A ladder of bounds on the lowest ¹A₁, ³A₁ and ³B₂ levels of LiH₂³⁺ (equilateral triangle, R = 0.8 bohr)

Two electrons move in the continuum around fixed nuclei: Li, H(1) and H(2) form an equilateral triangle of side R, where R = 0.8. In atomic units Ĥ = h₁ + h₂ + 1/r₁₂, with h = −∇²/2 − 3/r_Li − 1/r_H(1) − 1/r_H(2). Energies omit the nuclear repulsion, 1/0.8 + 2·3/0.8 = 8.75. The point group is C2v, with Li at (0, 0, 0.28), H(1) at (0, 0.40, −0.42) and H(2) at (0, −0.40, −0.42). In each of the sectors ¹A₁ (totally symmetric), ³A₁ and ³B₂ (transforming like y), the levels are E₀ ≤ E₁ ≤ …, with each multiplet counted once. Enclose E₀.

Bounds are rounded outwards (lower ones and ρ down, upper ones up). Percentage gaps come from the printed numbers.

The simplest bound unites the centres. With the hydrogen-like g_A = −∇²/2 − 5/r_A, h = (3/5)g_Li + (1/5)g_H(1) + (1/5)g_H(2), so dropping the repulsion and filling each g's shells gives at least −25 for singlets (1s²) and −15.625 for triplets (1s 2s). The states of h below −1.01 are counted by the eigenvalues above 1 of its Birman–Schwinger kernel. Expanding that in 1518 Sturmians, with a bound on the rest, shows that eigenvalue number 15 is at most 0.899, so there are only 14: 7×a₁ + 3×b₂ + 3×b₁ + a₂. Gaussian orbitals |i⟩ approximate those, and 5×a₁ + 3×b₂ + 3×b₁ + a₂ more, marked °, allow for correlation. Bounds on their residuals prove h ≥ Σ eᵢ|i⟩⟨i| − 1.01(1 − P), where P projects on all 26. These are the main ones used below, with their radius about the centre of charge, their mean inverse distance from each kind of centre (which shows where they sit) and their e:

orbital | √⟨r²⟩ | ⟨1/r_Li⟩ | ⟨1/r_H(1)⟩ | e
1a₁ | 0.583 | 2.98 | 1.37 | −7.078
2a₁ | 1.05 | 1.32 | 1.40 | −3.421
1b₂ | 1.20 | 1.04 | 1.13 | −2.921
3a₁ | 1.7 | 0.91 | 0.65 | −2.289
4a₁ | 2.5 | 0.58 | 0.60 | −1.466
2b₂ | 2.1 | 0.59 | 0.61 | −1.444
5a₁ | 2.3 | 0.56 | 0.55 | −1.407
3b₂ | 2.8 | 0.49 | 0.50 | −1.317
4b₂° | 2.7 | 0.67 | 0.66 | −0.554

¹A₁ has 12·13/2 (a₁⊗a₁) + 6·7/2 (b₂⊗b₂) + 6·7/2 (b₁⊗b₁) + 2·3/2 (a₂⊗a₂) = 123 configurations. ³A₁ has 12·11/2 (a₁⊗a₁) + 6·5/2 (b₂⊗b₂) + 6·5/2 (b₁⊗b₁) + 2·1/2 (a₂⊗a₂) = 97 configurations. ³B₂ has 12·6 (a₁⊗b₂) + 6·2 (b₁⊗a₂) = 84 configurations. Without repulsion a configuration has its bare energy, the sum of its e. A state with an electron outside P is only known to lie above −7.078 − 1.01 = −8.088, a ceiling on every bound from these orbitals. Bazley's projection restores part of the repulsion: by Cauchy–Schwarz, 1/r₁₂ is at least the operator that is (Q r₁₂ Q)⁻¹ on a set Q of configurations and 0 elsewhere, so that replacement lowers every level.

Alone in Q, a configuration is lifted by 1/⟨r₁₂⟩, which is less than its true ⟨1/r₁₂⟩, while the others stay at their bare energies. The lowest few are:

sector | configuration | bare | ⟨r₁₂⟩ | bare + 1/⟨r₁₂⟩ | ⟨1/r₁₂⟩
¹A₁ | (1a₁)² | −7.078 − 7.078 = −14.156 | 0.7111 | −12.75 | 1.90
¹A₁ | 1a₁ 2a₁ | −7.078 − 3.421 = −10.499 | 1.048 | −9.54 | 1.33
¹A₁ | 1a₁ 3a₁ | −7.078 − 2.289 = −9.367 | 1.630 | −8.75 | 0.859
¹A₁ | 1a₁ 4a₁ | −7.078 − 1.466 = −8.544 | 2.449 | −8.14 | 0.567
³A₁ | 1a₁ 2a₁ | −7.078 − 3.421 = −10.499 | 1.239 | −9.69 | 0.944
³A₁ | 1a₁ 3a₁ | −7.078 − 2.289 = −9.367 | 1.670 | −8.77 | 0.703
³A₁ | 1a₁ 4a₁ | −7.078 − 1.466 = −8.544 | 2.465 | −8.14 | 0.502
³A₁ | 1a₁ 5a₁ | −7.078 − 1.407 = −8.485 | 2.205 | −8.03 | 0.540
³B₂ | 1a₁ 1b₂ | −7.078 − 2.921 = −9.999 | 1.306 | −9.23 | 0.902
³B₂ | 1a₁ 2b₂ | −7.078 − 1.444 = −8.522 | 2.057 | −8.04 | 0.578
³B₂ | 1a₁ 3b₂ | −7.078 − 1.317 = −8.395 | 2.738 | −8.03 | 0.457
³B₂ | 1a₁ 4b₂° | −7.078 − 0.554 = −7.632 | 2.403 | −7.22 | 0.609

With Q made of all configurations of the lowest orbitals (14 s in all), each sector's first two levels are bounded as follows:

orbitals | size of Q in ¹A₁ | E₀ ≥ | E₁ ≥ | size of Q in ³A₁ | E₀ ≥ | E₁ ≥ | size of Q in ³B₂ | E₀ ≥ | E₁ ≥
1 | 1 | −12.750 | −10.499 | 0 | −10.499 | −9.367 | 0 | −9.999 | −8.522
2 | 3 | −12.719 | −9.515 | 1 | −9.692 | −9.367 | 0 | −9.999 | −8.522
3 | 4 | −12.713 | −9.513 | 1 | −9.692 | −9.367 | 2 | −9.232 | −8.522
4 | 5 | −12.708 | −9.512 | 1 | −9.692 | −9.367 | 2 | −9.232 | −8.522
6 | 12 | −12.671 | −9.482 | 6 | −9.668 | −8.763 | 4 | −9.223 | −8.522
9 | 21 | −12.670 | −9.474 | 12 | −9.664 | −8.761 | 10 | −9.221 | −8.395
14 | 41 | −12.658 | −9.473 | 27 | −9.661 | −8.745 | 24 | −9.201 | ceiling
20 | 76 | −12.634 | −9.415 | 56 | −9.638 | −8.739 | 50 | −9.178 | ceiling
26 | 123 | −12.497 | −9.348 | 97 | −9.603 | −8.708 | 84 | −9.148 | ceiling

For a normalized ψ of K symmetrized correlated Gaussians, λ = ⟨Ĥ⟩ is an upper bound and r = (Ĥ − λ)ψ is the residual. If λ < ρ ≤ E₁, then (Ĥ − E₀)(Ĥ − ρ) ≥ 0, which gives Temple's E₀ ≥ λ − ‖r‖²/(ρ − λ). Even with half its kinetic energy, h is certified to stay above −11.8. So with T the electrons' kinetic energy and any s > 0, Ĥ + c ≥ (T + s)/2 for c = 23.6 + s/2. Dividing the product by Ĥ + c discounts the residual's short wavelengths, and gives the weighted bound E₀ ≥ λ − μ(ρ + c)/(ρ − λ) for a certified μ ≥ 2⟨r|(T + s)⁻¹|r⟩. Both norms are rounded up far enough to cover the rounding of λ.

¹A₁ has ρ = −9.348, s = 5 and c = 26.1:

K | λ | ‖r‖² | μ | Temple's bound | weighted bound | seconds
4 | −12.322 | 25.3 | 0.149 | −20.83 | −13.162 | 0.2
8 | −12.372 | 13.2 | 0.0473 | −16.74 | −12.635 | 0.5
16 | −12.3910 | 7.38 | 0.00749 | −14.82 | −12.4323 | 1.1
32 | −12.39357 | 3.10 | 0.00114 | −13.42 | −12.39985 | 2.6
64 | −12.393986 | 1.08 | 8.02×10⁻⁵ | −12.749 | −12.394428 | 6.6
128 | −12.3940127 | 0.425 | 8.69×10⁻⁶ | −12.534 | −12.3940605 | 22
256 | −12.39401549 | 0.299 | 1.24×10⁻⁶ | −12.4922 | −12.39402231 | 76

In the last row ρ − λ = 3.04601549, so the weighted bound subtracts 1.24×10⁻⁶·16.752/3.04601549 ≤ 0.00000682.

³A₁ has ρ = −8.708, s = 5 and c = 26.1:

K | λ | ‖r‖² | μ | Temple's bound | weighted bound | seconds
4 | −9.424 | 24.0 | 0.280 | −43.0 | −16.226 | 0.2
8 | −9.541 | 17.2 | 0.0942 | −30.2 | −11.508 | 0.4
16 | −9.581 | 9.86 | 0.0179 | −20.9 | −9.938 | 0.9
32 | −9.5893 | 3.76 | 0.00287 | −13.86 | −9.6460 | 2.1
64 | −9.59043 | 1.31 | 0.000300 | −11.08 | −9.59635 | 7.1
128 | −9.590537 | 0.631 | 3.23×10⁻⁵ | −10.306 | −9.591174 | 22
256 | −9.5905478 | 0.295 | 4.99×10⁻⁶ | −9.925 | −9.5906462 | 72

In the last row ρ − λ = 0.8825478, so the weighted bound subtracts 4.99×10⁻⁶·17.392/0.8825478 ≤ 0.0000984.

³B₂ has ρ = −8.088, s = 5 and c = 26.1:

K | λ | ‖r‖² | μ | Temple's bound | weighted bound | seconds
4 | −9.054 | 15.5 | 0.135 | −25.1 | −11.572 | 0.3
8 | −9.111 | 10.4 | 0.0494 | −19.3 | −9.981 | 0.6
16 | −9.132 | 6.18 | 0.0113 | −15.06 | −9.327 | 1.3
32 | −9.1366 | 2.18 | 0.00192 | −11.22 | −9.1696 | 2.8
64 | −9.13733 | 1.10 | 0.000243 | −10.19 | −9.14151 | 6.8
128 | −9.137420 | 0.398 | 3.60×10⁻⁵ | −9.517 | −9.138038 | 20
256 | −9.1374322 | 0.240 | 5.81×10⁻⁶ | −9.367 | −9.1375320 | 74

In the last row ρ − λ = 1.0494322, so the weighted bound subtracts 5.81×10⁻⁶·18.012/1.0494322 ≤ 0.0000998.

Here are the lower bounds together. In brackets is each one's gap to the best upper bound, relative to the ionization energy (the ion's ground energy, from a separate trial function, less this level's upper bound: −7.077 + 12.394 = 5.317 for ¹A₁, −7.077 + 9.590 = 2.513 for ³A₁, −7.077 + 9.137 = 2.060 for ³B₂).

method | ¹A₁ | ³A₁ | ³B₂
united centres | −25 (237%) | −15.625 (240%) | −15.625 (315%)
bare | −14.156 (33%) | −10.499 (36%) | −9.999 (42%)
Bazley, one configuration | −12.750 (6.7%) | −9.692 (4.0%) | −9.234 (4.7%)
Bazley, 26 orbitals | −12.497 (1.9%) | −9.603 (0.50%) | −9.148 (0.51%)
Temple | −12.4922 (1.8%) | −9.925 (13%) | −9.367 (11%)
weighted | −12.39402231 (0.00013%) | −9.5906462 (0.0039%) | −9.1375320 (0.0048%)
E₀ ∈ | [−12.39402231, −12.39401549] | [−9.5906462, −9.5905478] | [−9.1375320, −9.1374322]

³A₁ − ¹A₁ is in [2.80336929, 2.80347451], and the first row whose bound on ³A₁ proves that order is "bare". ³B₂ − ¹A₁ is in [3.25648349, 3.25659011], and the first row whose bound on ³B₂ proves that order is "bare". Adding 8.75 for the centres puts ¹A₁ above −3.645, at least 3.577 above separated ground-state Li⁺ + H⁺ + H⁺ (at most −(3 − 5/16)² ≤ −7.222, by a screened 1s² trial function). Adding 8.75 for the centres puts ³A₁ above −0.841, at least 4.159 above separated ground-state Li²⁺ + H + H⁺ (−9/2 − 1/2 = −5). The lowest triplet is ³A₁, as the same methods give ³B₂ ≥ −9.1375320, ³B₁ ≥ −8.925 and at least −8.088 in every other sector. The last trial functions have these means, which are not bounds (Σ runs over the electrons, and equivalent centres are averaged):

state | kinetic energy | r₁₂ | 1/r₁₂ | Σ1/r_Li | Σ1/r_H(1)
¹A₁ | 7.766 | 0.809 | 1.632 | 5.426 | 2.758
³A₁ | 7.299 | 1.35 | 0.870 | 4.145 | 2.662
³B₂ | 6.424 | 1.44 | 0.817 | 3.861 | 2.397